Bazley against Temple for masses 3/2, 1 and 20 and charges −3/4, −1 and 2

In the 3D continuum (ħ = 1), three particles with masses 3/2, 1 and 20 and charges −3/4, −1 and 2 have
H = p₁²/3 + p₂²/2 + p₃²/40 + 3/(4r₁₂) − 3/(2r₁₃) − 2/r₂₃.
E is the bottom of the spectrum at zero total momentum.

Final and intermediate bounds are rounded outwards (lower ones down, upper ones up), with the masses around a fixed centre rounded up. Gaps come from the printed bounds.

1. Bazley's projection. Since p₃² = (p₁ + p₂)² = p₁²/10 − p₂²/9 + (10/9)(0.9p₁ + p₂)², the kinetic energy is at least that of masses 1.49 and 1.01 around a fixed centre. Without 3/(4r₁₂) the ground state is exp(−2.235r₁₃ − 2.02r₂₃), at −1.67625 − 2.02 = −3.69625, and the next level is 1.2571875 higher. That alone gives E ≥ −3.6963. The bare ground state has ⟨r₁₂⟩ = 3/4.47 + 3/4.04 − (3·2.235² + 7·2.235·2.02 + 3·2.02²)/(2·4.255³) ≤ 1.032, so by Cauchy–Schwarz 3/(4r₁₂) is at least (3/4)/1.032 times its projector. That lifts this one state and leaves the next level where it is.
E ≥ −3.69625 + min((3/4)/1.032, 1.2571875) ≥ −2.9696. It also shows that H's second level is at least −2.4391.

2. Unscreened exponents. For ψ = exp(−2.09r₁₃ − 1.9r₂₃),
Hψ/ψ = −4152583/1200000 − 13/(6000r₁₃) − 0.005/r₂₃ + 3/(4r₁₂) − 0.19855·cos θ, with θ the angle at 3.
1/r₁₃ has mean and standard deviation 2.09, and 1/r₂₃ has 1.9; cos θ has mean 0 and variance 1/3. These are independent. Particle 2's cloud has the potential 1/r − (1.9 + 1/r)e^(−3.8r), and ⟨1/r₁₂²⟩ = ∫k dk/((1 + k²/17.4724)(1 + k²/14.44))².
⟨1/r₁₂⟩ = 2.09·1.9·(2.09² + 3·2.09·1.9 + 1.9²)/3.99³ ≈ 1.243483
⟨1/r₁₂²⟩ = 2·3.971²·7.9781/0.7581² − 8·3.971⁴·ln(2.09/1.9)/0.7581³ ≈ 2.640132, so Var(1/r₁₂) ≈ 1.0939
⟨1/(r₁₂r₁₃)⟩ = 2.09²·1.9·5.89/3.99² ≈ 3.070546, so their covariance is about 0.47167
⟨1/(r₁₂r₂₃)⟩ = 1.9²·2.09·6.08/3.99² ≈ 2.881451, so their covariance is about 0.51883
⟨cos θ/r₁₂⟩ = 3.971²/3.99³ ≈ 0.24825
H's mean is −4152583/1200000 − (13/6000)·2.09 − 0.005·1.9 + (3/4)·1.243483, between −2.5420 and −2.5419, so E ≤ −2.5419. Its variance, about ((13/6000)·2.09)² + (0.005·1.9)² + 0.19855²/3 + (9/16)·1.0939 − 0.00325·0.47167 − 0.0075·0.51883 − 0.297825·0.24825, is at most 0.5493.
Temple's inequality, mean − variance/(second level − mean), gives E ≥ −2.5420 − 0.5493/(2.5419 − 2.4391) ≥ −7.8854.

3. Screened exponents. For ψ = exp(−1.8r₁₃ − 1.7r₂₃),
Hψ/ψ = −2.67825 − 0.21/r₁₃ − 0.215/r₂₃ + 3/(4r₁₂) − 0.153·cos θ.
1/r₁₃ has mean and standard deviation 1.8, and 1/r₂₃ has 1.7.
⟨1/r₁₂⟩ = 1.8·1.7·(1.8² + 3·1.8·1.7 + 1.7²)/3.5³ ≈ 1.0926787
⟨1/r₁₂²⟩ = 2·3.06²·6.13/0.35² − 8·3.06⁴·ln(1.8/1.7)/0.35³ ≈ 2.0380019, so Var(1/r₁₂) ≈ 0.84406
⟨1/(r₁₂r₁₃)⟩ = 1.8²·1.7·5.2/3.5² ≈ 2.3380898, so their covariance is about 0.37127
⟨1/(r₁₂r₂₃)⟩ = 1.7²·1.8·5.3/3.5² ≈ 2.2506612, so their covariance is about 0.39311
⟨cos θ/r₁₂⟩ = 3.06²/3.5³ ≈ 0.21839
H's mean is −2.67825 − 0.21·1.8 − 0.215·1.7 + (3/4)·1.0926787, between −2.6023 and −2.6022, so E ≤ −2.6022. Its variance, about (0.21·1.8)² + (0.215·1.7)² + 0.153²/3 + (9/16)·0.84406 − 0.315·0.37127 − 0.3225·0.39311 − 0.2295·0.21839, is at most 0.4653.
Temple's inequality gives E ≥ −2.6023 − 0.4653/(2.6022 − 2.4391) ≥ −5.4552.

4. Retuned exponents, aimed at Temple's bound. For ψ = exp(−1.88r₁₃ − 1.73r₂₃),
Hψ/ψ = −3405319/1200000 − 229/(1500r₁₃) − 0.1835/r₂₃ + 3/(4r₁₂) − 0.16262·cos θ.
1/r₁₃ has mean and standard deviation 1.88, and 1/r₂₃ has 1.73.
⟨1/r₁₂⟩ = 1.88·1.73·(1.88² + 3·1.88·1.73 + 1.73²)/3.61³ ≈ 1.12579
⟨1/r₁₂²⟩ = 2·3.2524²·6.5273/0.5415² − 8·3.2524⁴·ln(1.88/1.73)/0.5415³ ≈ 2.16378, so Var(1/r₁₂) ≈ 0.89638
⟨1/(r₁₂r₁₃)⟩ = 1.88²·1.73·5.34/3.61² ≈ 2.50547, so their covariance is about 0.38898
⟨1/(r₁₂r₂₃)⟩ = 1.73²·1.88·5.49/3.61² ≈ 2.37033, so their covariance is about 0.42271
⟨cos θ/r₁₂⟩ = 3.2524²/3.61³ ≈ 0.22485
H's mean is −3405319/1200000 − (229/1500)·1.88 − 0.1835·1.73 + (3/4)·1.12579, between −2.5979 and −2.5978, so E ≤ −2.5978. Its variance, about ((229/1500)·1.88)² + (0.1835·1.73)² + 0.16262²/3 + (9/16)·0.89638 − 0.229·0.38898 − 0.27525·0.42271 − 0.24393·0.22485, is at most 0.4360.
Temple's inequality gives E ≥ −2.5979 − 0.4360/(2.5978 − 2.4391) ≥ −5.3453.

Result: −2.9696 ≤ E ≤ −2.6022. Relative to the trial state's total binding, 2.6022, the gaps are 42.0% (no repulsion), 14.1% (Bazley), 203% (Temple, unscreened exponents), 110% (Temple, screened exponents) and 105% (Temple, retuned exponents). A large basis gives −2.6333 (uncertified), 0.3363 above the lower bound and 0.0311 below the upper. By Eckart's inequality, the ground state's weight in exp(−1.8r₁₃ − 1.7r₂₃) is at least (2.6022 − 2.4391)/(2.9696 − 2.4391) ≥ 0.30.

Second case. Three particles with masses 3/2, 1 and 20 and charges −1, −1 and 3 have
H = p₁²/3 + p₂²/2 + p₃²/40 + 1/r₁₂ − 3/r₁₃ − 3/r₂₃.

1. Bazley's projection. Since p₃² = (p₁ + p₂)² = p₁²/3 − p₂²/2 + (3/2)((2/3)p₁ + p₂)², the kinetic energy is at least that of masses 1.47 and 1.03 around a fixed centre. Without 1/r₁₂ the ground state is exp(−4.41r₁₃ − 3.09r₂₃), at −6.615 − 4.635 = −45/4, and the next level is 3.47625 higher. That alone gives E ≥ −11.25. The bare ground state has ⟨r₁₂⟩ = 3/8.82 + 3/6.18 − (3·4.41² + 7·4.41·3.09 + 3·3.09²)/(2·(15/2)³) ≤ 0.6095, so by Cauchy–Schwarz 1/r₁₂ is at least 1/0.6095 times its projector.
E ≥ −45/4 + min(1/0.6095, 3.47625) ≥ −9.610. It also shows that H's second level is at least −7.774.

2. Unscreened exponents. For ψ = exp(−4.19r₁₃ − 2.86r₂₃),
Hψ/ψ = −12702271/1200000 + 17/(6000r₁₃) + 0.003/r₂₃ + 1/r₁₂ − 0.59917·cos θ, with θ the angle at 3.
1/r₁₃ has mean and standard deviation 4.19, and 1/r₂₃ has 2.86; cos θ has mean 0 and variance 1/3. These are independent. Particle 2's cloud has the potential 1/r − (2.86 + 1/r)e^(−5.72r), and ⟨1/r₁₂²⟩ = ∫k dk/((1 + k²/70.2244)(1 + k²/32.7184))².
⟨1/r₁₂⟩ = 4.19·2.86·(4.19² + 3·4.19·2.86 + 2.86²)/7.05³ ≈ 2.109593
⟨1/r₁₂²⟩ = 2·11.9834²·25.7357/9.3765² − 8·11.9834⁴·ln(4.19/2.86)/9.3765³ ≈ 7.649486, so Var(1/r₁₂) ≈ 3.1991
⟨1/(r₁₂r₁₃)⟩ = 4.19²·2.86·9.91/7.05² ≈ 10.01128, so their covariance is about 1.1721
⟨1/(r₁₂r₂₃)⟩ = 2.86²·4.19·11.24/7.05² ≈ 7.750579, so their covariance is about 1.7171
⟨cos θ/r₁₂⟩ = 11.9834²/7.05³ ≈ 0.40982
H's mean is −12702271/1200000 + (17/6000)·4.19 + 0.003·2.86 + 2.109593, between −8.456 and −8.455, so E ≤ −8.455. Its variance, about ((17/6000)·4.19)² + (0.003·2.86)² + 0.59917²/3 + 3.1991 + (17/3000)·1.1721 + 0.006·1.7171 − 1.19834·0.40982, is at most 2.845.
Temple's inequality, mean − variance/(second level − mean), gives E ≥ −8.456 − 2.845/(8.455 − 7.774) ≥ −12.634.

3. Screened exponents. For ψ = exp(−4r₁₃ − 2.4r₂₃),
Hψ/ψ = −3284/375 − 2/(15r₁₃) − 0.48/r₂₃ + 1/r₁₂ − 0.48·cos θ.
1/r₁₃ has mean and standard deviation 4, and 1/r₂₃ has 2.4.
⟨1/r₁₂⟩ = 4·2.4·(4² + 3·4·2.4 + 2.4²)/6.4³ = 1.8515625
⟨1/r₁₂²⟩ = 2·9.6²·21.76/10.24² − 8·9.6⁴·ln(4/2.4)/10.24³ ≈ 5.9243160, so Var(1/r₁₂) ≈ 2.4960
⟨1/(r₁₂r₁₃)⟩ = 4²·2.4·8.8/6.4² = 8.25, so their covariance is about 0.84375
⟨1/(r₁₂r₂₃)⟩ = 2.4²·4·10.4/6.4² = 5.85, so their covariance is about 1.4063
⟨cos θ/r₁₂⟩ = 9.6²/6.4³ ≈ 0.35156
H's mean is −3284/375 − (2/15)·4 − 0.48·2.4 + 1.8515625, between −8.592 and −8.591, so E ≤ −8.591. Its variance, about ((2/15)·4)² + (0.48·2.4)² + 0.48²/3 + 2.4960 − (4/15)·0.84375 − 0.96·1.4063 − 0.96·0.35156, is at most 2.272.
Temple's inequality gives E ≥ −8.592 − 2.272/(8.591 − 7.774) ≥ −11.373.

4. Retuned exponents, aimed at Temple's bound. For ψ = exp(−4.1r₁₃ − 2.5r₂₃),
Hψ/ψ = −55829/6000 − 37/(600r₁₃) − 0.375/r₂₃ + 1/r₁₂ − 0.5125·cos θ.
1/r₁₃ has mean and standard deviation 4.1, and 1/r₂₃ has 2.5.
⟨1/r₁₂⟩ = 4.1·2.5·(4.1² + 3·4.1·2.5 + 2.5²)/6.6³ ≈ 1.91847
⟨1/r₁₂²⟩ = 2·10.25²·23.06/10.56² − 8·10.25⁴·ln(4.1/2.5)/10.56³ ≈ 6.35550, so Var(1/r₁₂) ≈ 2.6750
⟨1/(r₁₂r₁₃)⟩ = 4.1²·2.5·9.1/6.6² ≈ 8.77933, so their covariance is about 0.91360
⟨1/(r₁₂r₂₃)⟩ = 2.5²·4.1·10.7/6.6² ≈ 6.29448, so their covariance is about 1.4983
⟨cos θ/r₁₂⟩ = 10.25²/6.6³ ≈ 0.36544
H's mean is −55829/6000 − (37/600)·4.1 − 0.375·2.5 + 1.91847, between −8.577 and −8.576, so E ≤ −8.576. Its variance, about ((37/600)·4.1)² + (0.375·2.5)² + 0.5125²/3 + 2.6750 − (37/300)·0.91360 − 0.75·1.4983 − 1.025·0.36544, is at most 2.095.
Temple's inequality gives E ≥ −8.577 − 2.095/(8.576 − 7.774) ≥ −11.190.

Result: −9.610 ≤ E ≤ −8.591. Relative to the trial state's total binding, 8.591, the gaps are 31.0% (no repulsion), 11.9% (Bazley), 47.1% (Temple, unscreened exponents), 32.4% (Temple, screened exponents) and 30.3% (Temple, retuned exponents). A large basis gives −8.634 (uncertified). By Eckart's inequality, the ground state's weight in exp(−4r₁₃ − 2.4r₂₃) is at least (8.591 − 7.774)/(9.610 − 7.774) ≥ 0.44.